Counting the levels of He⁺ beside an antiproton under −1/18 at R = 30

An electron in ℝ³ has H = −½Δ − 2/r_A + 1/r_B in atomic units, with A and B fixed 30 apart. How many states, not counting spin, lie below E = −1/18?

Intervals for energies are rounded outwards (lower ends down, upper ends up). The percentage comes from the printed numbers.

The united atom, of charge 1, has n < 3 there, or 1 + 4 = 5 states. Separate atoms, each shifted by the other charge over R, have 1 + 4 + 9 + 16 = 30 on A under −4/45. The classical phase space holds 36.9. None of this is a proof.

With ξ = (r_A+r_B)/30, η = (r_B−r_A)/30 and axial angular momentum ±m, 2r_Ar_B(H + 1/18) splits into
X = −∂(ξ²−1)∂ + m²/(ξ²−1) + 25(ξ²−1) − 30ξ and Y = −∂(1−η²)∂ + m²/(1−η²) + 25(1−η²) − 90η.
Its positive prefactor keeps the number of negative directions, so each pair of eigenvalues with αᵢ + βⱼ < 0 is one level under −1/18, whose united-atom name has l = j+m and n = i+l+1. On Laguerre and Legendre series X and Y are diagonal plus squares. Dropping all squares gives αᵢ ≥ 10(2i+m+1) − m²/4 − 36 and βⱼ ≥ l(l+1) − 90. Keeping the squares among the first N and L coefficients raises these floors, and setting the other coefficients to zero gives ceilings. That brackets the number of levels at each m:
N | L | m=0 | m=1 | m=2 | m=3 | m≥4 | states | time
0 | 0 | 0–47 | 0–36 | 0–27 | 0–17 | 0–22 | 0–251 | 1 ms
2 | 3 | 2–38 | 2–25 | 2–18 | 1–10 | 0–6 | 12–156 | 8 ms
3 | 5 | 6–29 | 5–18 | 3–11 | 1–4 | 0–1 | 24–97 | 9 ms
4 | 7 | 9–20 | 6–11 | 3–6 | 1–2 | 0 | 29–58 | 10 ms
5 | 9 | 10–16 | 7 | 3 | 1 | 0 | 32–38 | 10 ms
6 | 12 | 11 | 7 | 3 | 1 | 0 | 33 | 20 ms

Here are the eigenvalues, each certified to a unit in its last place, and the last β with which each α has a negative sum. All of them grow with m, so the first empty m ends the list.
m = 0: α = −22.2, −4.0, 18.2, 43.4, 71.4, 101.9, …; β = −74.0, −42.6, −13.6, 13.0, 37.0, …. −22.2 pairs up to 13.0 (1sσ to 4fσ); −4.0 pairs up to −13.6 (2sσ to 4dσ); 18.2 pairs up to −42.6 (3sσ, 4pσ); 43.4 pairs up to −74.0 (4sσ); 71.4 pairs up to −74.0 (5sσ).
m = 1: α = −14.2, 6.2, 30.0, 56.7, 85.9, …; β = −57.6, −27.3, 0.5, 25.9, …. −14.2 pairs up to 0.5 (2pπ to 4fπ); 6.2 pairs up to −27.3 (3pπ, 4dπ); 30.0 pairs up to −57.6 (4pπ); 56.7 pairs up to −57.6 (5pπ).
m = 2: α = −6.0, 16.3, 41.7, …; β = −40.8, −11.7, 15.1, …. −6.0 pairs up to −11.7 (3dδ, 4fδ); 16.3 pairs up to −40.8 (4dδ).
m = 3: α = 2.3, 26.4, …; β = −23.6, 4.5, …. 2.3 pairs up to −23.6 (4fφ).
m = 4: α = 10.8, …; β = −5.9, …. No sum is negative.
That makes exactly 11 + 2×(7 + 3 + 1) = 33 states.

Compared with the united atom, 18 levels have sunk below −1/18. The last level in is 5pπ, in [−0.05645, −0.05644], and the first out is 5pσ, in [−0.05469, −0.05468]. Phase space was 12% too high.

At R = 15, X's last terms become 6.25(ξ²−1) − 15ξ, and Y's 6.25(1−η²) − 45η.
m = 0: α = −12.5, −3.8, 8.3, 23.1, 40.1, …; β = −34.9, −15.2, 2.7, 18.6, …. −12.5 pairs up to 2.7 (1sσ to 3dσ); −3.8 pairs up to 2.7 (2sσ to 4dσ); 8.3 pairs up to −15.2 (3sσ, 4pσ); 23.1 pairs up to −34.9 (4sσ).
m = 1: α = −9.4, 1.4, 15.0, 31.0, …; β = −24.4, −5.5, 11.5, …. −9.4 pairs up to −5.5 (2pπ, 3dπ); 1.4 pairs up to −5.5 (3pπ, 4dπ); 15.0 pairs up to −24.4 (4pπ).
m = 2: α = −6.0, 6.5, 21.5, …; β = −13.4, 4.8, 21.1, …. −6.0 pairs up to 4.8 (3dδ, 4fδ); 6.5 pairs up to −13.4 (4dδ).
m = 3: α = −2.4, 11.6, …; β = −1.7, 15.9, …. −2.4 pairs up to −1.7 (4fφ).
m = 4: α = 1.3, …; β = 10.7, …. No sum is negative.
That makes exactly 9 + 2×(5 + 3 + 1) = 27 states. From R = 30, the list loses 4fπ, 4fσ, 5pπ and 5sσ.

At R = 60, X's last terms become 100(ξ²−1) − 60ξ, and Y's 100(1−η²) − 180η.
m = 0: α = −42.1, −4.0, 38.1, 83.7, 132.4, 184.1, …; β = −153.2, −100.7, −51.0, −4.4, 39.1, 79.0, …. −42.1 pairs up to 39.1 (1sσ to 5gσ); −4.0 pairs up to −4.4 (2sσ to 5fσ); 38.1 pairs up to −51.0 (3sσ to 5dσ); 83.7 pairs up to −100.7 (4sσ, 5pσ); 132.4 pairs up to −153.2 (5sσ).
m = 1: α = −24.1, 16.1, 60.0, 107.2, 157.5, …; β = −126.2, −75.1, −26.8, 18.3, 60.0, …. −24.1 pairs up to 18.3 (2pπ to 5gπ); 16.1 pairs up to −26.8 (3pπ to 5fπ); 60.0 pairs up to −75.1 (4pπ, 5dπ); 107.2 pairs up to −126.2 (5pπ).
m = 2: α = −6.0, 36.2, 81.8, 130.6, …; β = −98.9, −49.1, −2.4, 41.2, …. −6.0 pairs up to −2.4 (3dδ to 5gδ); 36.2 pairs up to −49.1 (4dδ, 5fδ); 81.8 pairs up to −98.9 (5dδ).
m = 3: α = 12.2, 56.2, 103.6, …; β = −71.3, −22.9, 22.4, …. 12.2 pairs up to −22.9 (4fφ, 5gφ); 56.2 pairs up to −71.3 (5fφ).
m = 4: α = 30.4, 76.3, …; β = −43.4, 3.6, …. 30.4 pairs up to −43.4 (5gγ).
m = 5: α = 48.8, …; β = −15.2, …. No sum is negative.
That makes exactly 15 + 2×(10 + 6 + 3 + 1) = 55 states. From R = 30, the list gains 13 levels.